A sum of squares for eight Majorana fermions with seven couplings

The γᵢ are Hermitian, with γᵢγⱼ + γⱼγᵢ = 2δᵢⱼ, and act on 16 states, of both fermion parities. A string is a Hermitian product such as iγ₁γ₂, and squares to 1. Enclose the lowest eigenvalue E₀ of
  (a) H = iγ₂γ₃ − γ₁γ₃γ₄γ₆ + 2γ₁γ₃γ₅γ₇ − γ₁γ₃γ₇γ₈ − 2γ₃γ₄γ₅γ₇ + γ₄γ₅γ₆γ₈ + 2γ₄γ₆γ₇γ₈
  (b) H = iγ₂γ₃ − 2γ₁γ₃γ₄γ₆ − 4γ₁γ₃γ₅γ₇ + 2γ₁γ₃γ₇γ₈ + 2γ₃γ₄γ₅γ₇ + 3γ₄γ₅γ₆γ₈ − 4γ₄γ₆γ₇γ₈

Bounds are rounded outwards (lower ones down, upper ones up). Unless stated otherwise, percentages come from the rounded numbers as printed.

(a) Giving each term its own lowest eigenvalue, E₀ ≥ −10. The aim is to write the energy as a constant plus squares A†A, whose means cannot be negative. Take
  A₁ = 3 + 10γ₁γ₃γ₅γ₇ + 6γ₁γ₄ − 3iγ₁γ₂γ₅γ₇ − 3γ₄γ₅γ₆γ₇
    A₁†A₁ = 163 + 60γ₁γ₃γ₅γ₇ − 18γ₄γ₅γ₆γ₇ − 120γ₃γ₄γ₅γ₇ + 60iγ₂γ₃ − 60γ₁γ₃γ₄γ₆ + 36γ₁γ₅γ₆γ₇
  A₂ = 4γ₁γ₃γ₅γ₇ + 4γ₁γ₃γ₇γ₈ + 5γ₅γ₈ + 6γ₁γ₃γ₅γ₈ + 6γ₁γ₃γ₄γ₅γ₆γ₇ − γ₁γ₃γ₄γ₆γ₇γ₈
    A₂†A₂ = 130 − 40γ₁γ₃γ₇γ₈ + 40γ₄γ₅γ₆γ₈ + 40γ₁γ₃γ₅γ₇ + 72γ₄γ₆γ₇γ₈ + 12γ₄γ₅γ₆γ₇
Let W = 2A₁†A₁ + 3A₂†A₂, and compare it with the energy term by term:
operator | coefficient in W | in 120H
iγ₂γ₃ | 2·60 = 120 | 120
γ₁γ₃γ₄γ₆ | 2·(−60) = −120 | −120
γ₁γ₃γ₅γ₇ | 2·60 + 3·40 = 240 | 240
γ₁γ₃γ₇γ₈ | 3·(−40) = −120 | −120
γ₃γ₄γ₅γ₇ | 2·(−120) = −240 | −240
γ₄γ₅γ₆γ₈ | 3·40 = 120 | 120
γ₄γ₆γ₇γ₈ | 3·72 = 216 | 240
γ₄γ₅γ₆γ₇ | 2·(−18) + 3·12 = 0 | 0
γ₁γ₅γ₆γ₇ | 2·36 = 72 | 0
1 | 2·163 + 3·130 = 716 | 0
So 120H = W − 716 + 24γ₄γ₆γ₇γ₈ − 72γ₁γ₅γ₆γ₇. As ⟨W⟩ ≥ 0 and no string's mean exceeds 1 in size, E₀ ≥ (−716 − 24 − 72)/120 = −203/30 ≥ −6.7667.

For an upper bound, start from the uniform mixture with γ₁γ₃γ₄γ₆ = γ₃γ₄γ₅γ₇ = 1, γ₄γ₆γ₇γ₈ = −1. With c = cos θ and s = sin θ, U = exp(iθG/2) has U†PU = cP + i·sPG if P anticommutes with G. Apply U in turn for
  G = iγ₁γ₄, c₁ = 12/13, s₁ = −5/13
  G = iγ₅γ₇, c₂ = 24/25, s₂ = 7/25
  G = γ₂γ₄γ₅γ₇, c₃ = 24/25, s₃ = −7/25
Only products of the fixed strings have nonzero means in the starting state, so ⟨iγ₂γ₃⟩ = c₁s₃ = −84/325, ⟨γ₁γ₃γ₄γ₆⟩ = c₃ = 24/25, ⟨γ₁γ₃γ₅γ₇⟩ = s₁ = −5/13, ⟨γ₁γ₃γ₇γ₈⟩ = c₁c₂c₃ = 6912/8125, ⟨γ₃γ₄γ₅γ₇⟩ = c₁c₃ = 288/325, ⟨γ₄γ₅γ₆γ₈⟩ = −c₁s₂ = −84/325, ⟨γ₄γ₆γ₇γ₈⟩ = −c₁c₂ = −288/325. This gives ⟨H⟩ = −84/325 − 24/25 + 2·(−5/13) − 6912/8125 − 2·(288/325) − 84/325 + 2·(−288/325) ≤ −6.6414.

Hence −6.7667 ≤ E₀ ≤ −6.6414, a gap of 1.9% of the trial energy's depth below the spectrum's mean (at 0). Numerically (uncertified) E₀ ≈ −6.6524, so the lower bound has 91% of the slack. Of the unrounded lower bound's slack in the ground state, in shares rounded to add up, the squares in turn hold 13%, 33%, and the leftover terms 54%.

(b) Term by term, E₀ ≥ −18. Take
  A₁ = 3γ₁γ₃γ₇γ₈ + 2γ₃γ₅γ₆γ₈ + 2γ₁γ₃γ₄γ₅γ₆γ₈
    A₁†A₁ = 17 + 12γ₁γ₅γ₆γ₇ − 12γ₄γ₅γ₆γ₇
  A₂ = 6 − 3γ₁γ₃γ₅γ₇ − 7γ₄γ₆γ₇γ₈ − 3γ₅γ₇ − 2γ₁γ₃γ₄γ₆γ₇γ₈
    A₂†A₂ = 107 − 36γ₁γ₃γ₅γ₇ − 84γ₄γ₆γ₇γ₈ + 54γ₄γ₅γ₆γ₈
  A₃ = 6γ₃ − iγ₂ + 2γ₁γ₄γ₆ + 2γ₁γ₅γ₇ + 2γ₄γ₅γ₇ − 2γ₁γ₇γ₈
    A₃†A₃ = 53 + 12iγ₂γ₃ − 24γ₁γ₃γ₄γ₆ − 24γ₁γ₃γ₅γ₇ + 24γ₃γ₄γ₅γ₇ + 24γ₁γ₃γ₇γ₈ + 8γ₄γ₅γ₆γ₇ − 8γ₁γ₅γ₆γ₇ + 8γ₄γ₆γ₇γ₈ − 8γ₁γ₄γ₅γ₈
Let W = 2A₁†A₁ + 2A₂†A₂ + 3A₃†A₃:
operator | in W | in 36H
iγ₂γ₃ | 3·12 = 36 | 36
γ₁γ₃γ₄γ₆ | 3·(−24) = −72 | −72
γ₁γ₃γ₅γ₇ | 2·(−36) + 3·(−24) = −144 | −144
γ₁γ₃γ₇γ₈ | 3·24 = 72 | 72
γ₃γ₄γ₅γ₇ | 3·24 = 72 | 72
γ₄γ₅γ₆γ₈ | 2·54 = 108 | 108
γ₄γ₆γ₇γ₈ | 2·(−84) + 3·8 = −144 | −144
γ₁γ₅γ₆γ₇ | 2·12 + 3·(−8) = 0 | 0
γ₄γ₅γ₆γ₇ | 2·(−12) + 3·8 = 0 | 0
γ₁γ₄γ₅γ₈ | 3·(−8) = −24 | 0
1 | 2·17 + 2·107 + 3·53 = 407 | 0
So 36H = W − 407 + 24γ₁γ₄γ₅γ₈. Thus E₀ ≥ (−407 − 24)/36 = −431/36 ≥ −11.9723.

For an upper bound, start from the uniform mixture with γ₁γ₃γ₄γ₆ = γ₄γ₆γ₇γ₈ = 1, γ₃γ₄γ₅γ₇ = −1. Apply U in turn for
  G = iγ₁γ₄, c₁ = 15/17, s₁ = −8/17
  G = iγ₅γ₇, c₂ = 15/17, s₂ = −8/17
Then ⟨iγ₂γ₃⟩ = 0, ⟨γ₁γ₃γ₄γ₆⟩ = 1, ⟨γ₁γ₃γ₅γ₇⟩ = −s₁ = 8/17, ⟨γ₁γ₃γ₇γ₈⟩ = −c₁c₂ = −225/289, ⟨γ₃γ₄γ₅γ₇⟩ = −c₁ = −15/17, ⟨γ₄γ₅γ₆γ₈⟩ = c₁s₂ = −120/289, ⟨γ₄γ₆γ₇γ₈⟩ = c₁c₂ = 225/289. This gives ⟨H⟩ = −2 − 4·(8/17) + 2·(−225/289) + 2·(−15/17) + 3·(−120/289) − 4·(225/289) = −3342/289 ≤ −11.5640.

Hence −11.9723 ≤ E₀ ≤ −11.5640, a gap of 3.5% of the trial energy's depth below the spectrum's mean (at 0). Numerically E₀ ≈ −11.6610, so the lower bound has 76% of the slack. The squares hold 20%, 31%, 26%, and the leftover terms 23%.